Making a bootstrap see the offset charge of a circuit of four Josephson junctions on three islands

Superconducting islands 1, 2 and 3 and the ground, 0, are joined by the junctions 1–3, 2–0, 2–3 (area 2) and 3–0 (area 0.5). A junction of the default area, 1, has capacitance C and Josephson energy 1, in units of e²/2C. A further capacitance 0.5C joins each of 1–2 and 2–3. H = 4(n − g)ᵀc⁻¹(n − g) + V, where c is the capacitance matrix in units of C, nⱼ = −i ∂/∂φⱼ counts Cooper pairs, with no cut-off, the offset charges are g = (0.25, 0.5, 0.5), and
  V = −cos φ₂ − 0.5 cos φ₃ − cos(φ₁ − φ₃) − 2 cos(φ₂ − φ₃).
Bound the ground energy E₀.

Bounds, including those on the charging energy, ε and the shift, are rounded outwards (lower ones down, upper ones up). Gaps and percentages come from the printed numbers.

Here c = [1.5, −0.5, −1; −0.5, 4, −2.5; −1, −2.5, 4], so the charging energy at g = 0 is (312n₁² + 288n₁n₂ + 336n₁n₃ + 160n₂² + 272n₂n₃ + 184n₃²)/57. With the offsets it is (624n₁² + 576n₁n₂ + 672n₁n₃ + 320n₂² + 544n₂n₃ + 368n₃² − 936n₁ − 736n₂ − 808n₃ + 503)/114. With uⱼ = exp(iφⱼ), n − g has the same commutators as n, so squares alone can't prove more than the ground energy at g = 0. But charges are integers, which makes each of these products P nonnegative:
  n₁(n₁ − 1), n₂(n₂ − 1), n₃(n₃ − 1), (n₁ + n₂)(n₁ + n₂ − 1), (n₁ + n₃)(n₁ + n₃ − 1), (n₂ + n₃ − 1)(n₂ + n₃ − 2), (n₁ − n₃)(n₁ − n₃ + 1), (n₁ − n₂)(n₁ − n₂ + 1), (n₂ − n₃)(n₂ − n₃ − 1), (n₁ + n₂ + n₃ − 1)(n₁ + n₂ + n₃ − 2)

Subtracting
  0.9n₁(n₁ − 1) + 0.6(n₁ + n₂ + n₃ − 1)(n₁ + n₂ + n₃ − 2)
leaves the charging energy (2265n₁² + 2196n₁n₂ + 2676n₁n₃ + 1258n₂² + 2036n₂n₃ + 1498n₃² − 3141n₁ − 2654n₂ − 3014n₃ + 1831)/570, which is at least 0.2417 for all real n. Its offset can only raise the energy, so E₀ ≥ 0.2417 + min ε, where ε is the local energy of any exp F under (2265n₁² + 2196n₁n₂ + 2676n₁n₃ + 1258n₂² + 2036n₂n₃ + 1498n₃²)/570 + V. Take
  F = 0.32 cos φ₂ + 0.15 cos φ₃ + 0.33 cos(φ₁ − φ₃) + 0.7 cos(φ₂ − φ₃)
  ∂₁F = −0.33 sin(φ₁ − φ₃)
  ∂₂F = −0.32 sin φ₂ − 0.7 sin(φ₂ − φ₃)
  ∂₃F = −0.15 sin φ₃ + 0.33 sin(φ₁ − φ₃) + 0.7 sin(φ₂ − φ₃)
  ε = (−6336985 − 158400 cos φ₁ − 4356800 cos φ₂ − 2281200 cos φ₃ − 4225800 cos(φ₁ − φ₃) − 1108800 cos(φ₁ − φ₂) + 1288192 cos 2φ₂ + 977280 cos(φ₂ + φ₃) − 13697280 cos(φ₂ − φ₃) + 337050 cos 2φ₃ + 168960 cos(φ₁ + φ₂ − φ₃) + 158400 cos(φ₁ − 2φ₃) − 168960 cos(φ₁ − φ₂ − φ₃) + 1075200 cos(2φ₂ − φ₃) + 1008000 cos(φ₂ − 2φ₃) + 1183743 cos(2φ₁ − 2φ₃) + 1108800 cos(φ₁ + φ₂ − 2φ₃) + 3528000 cos(2φ₂ − 2φ₃))/11400000
A sum of squares proves ε ≥ −2.13, so E₀ ≥ −1.8883. On the charge states (0, −1, 2), (0, 0, 1), (0, 1, 0), (0, 1, 1), (0, 2, 0), (1, 0, 0),
  H = [109/38, −1, 0, 0, 0, 0; −1, 21/38, −1, −0.5, 0, −0.5; 0, −1, 29/38, −0.25, −0.5, 0; 0, −0.5, −0.25, 191/114, −1, 0; 0, 0, −0.5, −1, 311/114, 0; 0, −0.5, 0, 0, 0, 191/114],
and the vector (0.27, 1, 0.78, 0.37, 0.22, 0.2) gives E₀ ≤ −0.78.

Level L imposes ⟨O†O⟩ ≥ 0 on products of up to L of V's exponentials, or up to L − 1 and one charge, and ⟨O†PO⟩ ≥ 0 on products of up to L − 1. The duals are checked exactly. The gap is the distance to the best upper bound, relative to the shift E₀(g) − E₀(0) ≈ 0.225.

L | free moments | lower bound without P | with P | gap | seconds
1 | 38 | −1.86 | −1.77 | 2.3 | 0.06
2 | 340 | −1.4979 | −1.2844 | 0.17 | 9

A trial state with all |nⱼ| ≤ 9 gives E₀ ≤ −1.246. At g = 0, the last bound without P and a similar trial state put E₀(0) in [−1.4979, −1.4710], so the shift lies in [0.1866, 0.2519]. At level 2 the heaviest term with P is about 1.2 O†PO, with P = n₁(n₁ − 1) and O ≈ 1 − 0.1u₁u₃⁻¹ − 0.1u₂u₃⁻¹ + 0.1u₂⁻¹u₃ − 0.1u₁⁻¹u₃, rounded to tenths and without any smaller terms.

kept at level 2 (selected cases) | lower bound | part of the full gain
no P | −1.4979 | 0%
only ⟨P⟩ ≥ 0 | −1.4076 | 42.3%
only single islands' P | −1.3728 | 58.6%
only P = n₁(n₁ − 1) | −1.3789 | 55.7%
only P = n₂(n₂ − 1) | −1.4909 | 3.3%
only P = n₃(n₃ − 1) | −1.4922 | 2.7%
only P = (n₁ + n₂)(n₁ + n₂ − 1) | −1.4979 | 0%
only P = (n₁ + n₃)(n₁ + n₃ − 1) | −1.4964 | 0.7%
only P = (n₂ + n₃ − 1)(n₂ + n₃ − 2) | −1.4979 | 0%
only P = (n₁ + n₂ + n₃ − 1)(n₁ + n₂ + n₃ − 2) | −1.4084 | 41.9%
everything | −1.2844 | 100%

The last optimum without P has ⟨n⟩ = g, and its least ⟨P⟩ is ⟨n₁(n₁ − 1)⟩ = −0.13, which no integer charge allows.

As the first offset varies:

g₁ | E₀, from level 2 and a trial state
0 | [−1.487, −1.461]
0.1 | [−1.456, −1.424]
0.2 | [−1.356, −1.319]
0.3 | [−1.202, −1.165]
0.4 | [−1.038, −1.011]